Is there a gap in a qutrit chain with the moves 00 ↔ 22 and 02 ↔ 21?

Each site of an infinite chain has the states |0⟩, |1⟩, |2⟩, and H = Σhᵢ, where hᵢ acts on 2 consecutive sites as P₁ + P₂ + P₃, with orthogonal projectors on
P₁: |00⟩ − 3|22⟩
P₂: 2|02⟩ + |21⟩
P₃: |12⟩
Bound Δ, the infimum of the positive spectrum over all finite defects and domain walls between zero-energy states.

All bounds are rounded outwards (lower ones down, upper ones up). The percentage width comes from the printed bounds, as does the percentage after “at least”, which is rounded down.

Up to period 3, the repeating patterns on which no term acts are 1, 01 and 011.

Upper bounds. H maps a finite defect in such patterns only to other shapes and positions of it, and any positive level among these is at least Δ. A search of hundreds of defects for low levels gave these examples:
- …111 020120 111… and …111 210120 111… form a closed class, which stays in place. On it 5H = [[9,2], [2,11]]. Here the lowest level is (10 − √5)/5 ≤ 1.553.
- …111 020 111… and …111 210 111… form a closed class, which stays in place. On it 5H = [[4,2], [2,6]]. Here the lowest level is (5 − √5)/5 ≤ 0.5528.
- …111 0 0101…, …111 22 1010… and …111 202 0101… form a closed class, which stays in place. On it 10H = [[1,−3,0], [−3,21,4], [0,4,18]]. Here the lowest level is at most 0.0539504, a root of 25x³ − 100x² + 98x − 5.

On 3 sites, h₁+h₂ splits the strings on which it acts into connected classes:
000 022 212 220: [[2,−3,0,−3], [−3,17,4,0], [0,4,12,0], [−3,0,0,9]]/10, characteristic polynomial 500x⁴ − 2000x³ + 2535x² − 1070x + 36, eigenvalues 0.0368, 0.954, 1.05, 1.96
001 202 221: [[1,0,−3], [0,8,4], [−3,4,11]]/10, characteristic polynomial x(50x² − 100x + 41), eigenvalues 0, (10 − 3√2)/10, (10 + 3√2)/10
002 021 200 211 222: [[9,4,0,0,−3], [4,10,0,4,0], [0,0,1,0,−3], [0,4,0,2,0], [−3,0,−3,0,18]]/10, characteristic polynomial x(2500x⁴ − 10000x³ + 12375x² − 4750x + 199), eigenvalues 0, 0.0476, 0.622, 1.38, 1.95
012 (and 2 more with this spectrum): 1
020 210: [[4,2], [2,1]]/5, eigenvalues 0, 1
100 122: [[1,−3], [−3,19]]/10, characteristic polynomial 10x² − 20x + 1, eigenvalues (10 − 3√10)/10, (10 + 3√10)/10
102 121: [[4,2], [2,6]]/5, characteristic polynomial 5x² − 10x + 4, eigenvalues (5 − √5)/5, (5 + √5)/5

Lower bounds. Let εₘ be the least nonzero level of m consecutive terms with open ends. Terms more than 1 apart commute, so their products are ≥ 0, and ‖h‖ ≤ 1. Squaring the block and adding its translates, as Knabe did, then gives Δ ≥ (mεₘ − 1)/(m − 1), which no length below makes positive. More flexibly, a semidefinite program makes Σᵢⱼhᵢhⱼ/(m − |i − j|) − γΣhᵢ/m + Y⊗1 − 1⊗Y ≥ 0 on the block, where Y acts on the excited states of m − 1 terms, within each class of strings that they connect. Over all translates Y cancels and only distant products are missing, so H² ≥ γH and Δ ≥ γ.
m | largest matrix | εₘ ≥ | in the class of | unknowns in Y | γ | seconds
2 | 5 | 0.0367 | 000 | 3 | fails (≈ −0.91) | 0.02
3 | 12 | 0.000340 | 0000 | 33 | fails (≈ −0.044) | 0.06
4 | 31 | 0.000347 | 00000 | 258 | 0.05366 | 0.4
5 | 83 | 0.000347 | 000001 | 1772 | 0.0539503 | 3
6 | 225 | 0.000347 | 0000010 | – | not run | 0.2

What mattered at m = 5. Each version of that inequality is limited by a worst block state (uncertified), whose products at distance 0, 1, … add up to about the best γ, in units of its energy. With Y = 0 it has 31, 49, 19, 1, ≈0% of its energy on successive terms, whereas Y forces equal shares.
version | % of its energy in the leading parts of h | products by distance | γ
Y = 0 | P₁: 78, P₂: 21, P₃: 1 | 1.000, −1.274, 0.039, ≈0, ≈0 | none
no products beyond distance 1 | P₁: 50, P₃: 42, P₂: 8 | 1.000, −1.045 | none
full | P₁: 53, P₃: 45, P₂: 2 | 1.0000, −0.9961, 0.0500, ≈0, ≈0 | 0.0539503

So 0.0539503 ≤ Δ ≤ 0.0539504, a width of under 0.001% of the upper bound. The level ε₆ ≤ 0.000348, with 17, 61, 21, 1, ≈0, ≈0% of its energy on successive terms, lies at least 99% below Δ: the ends put it inside the bulk gap.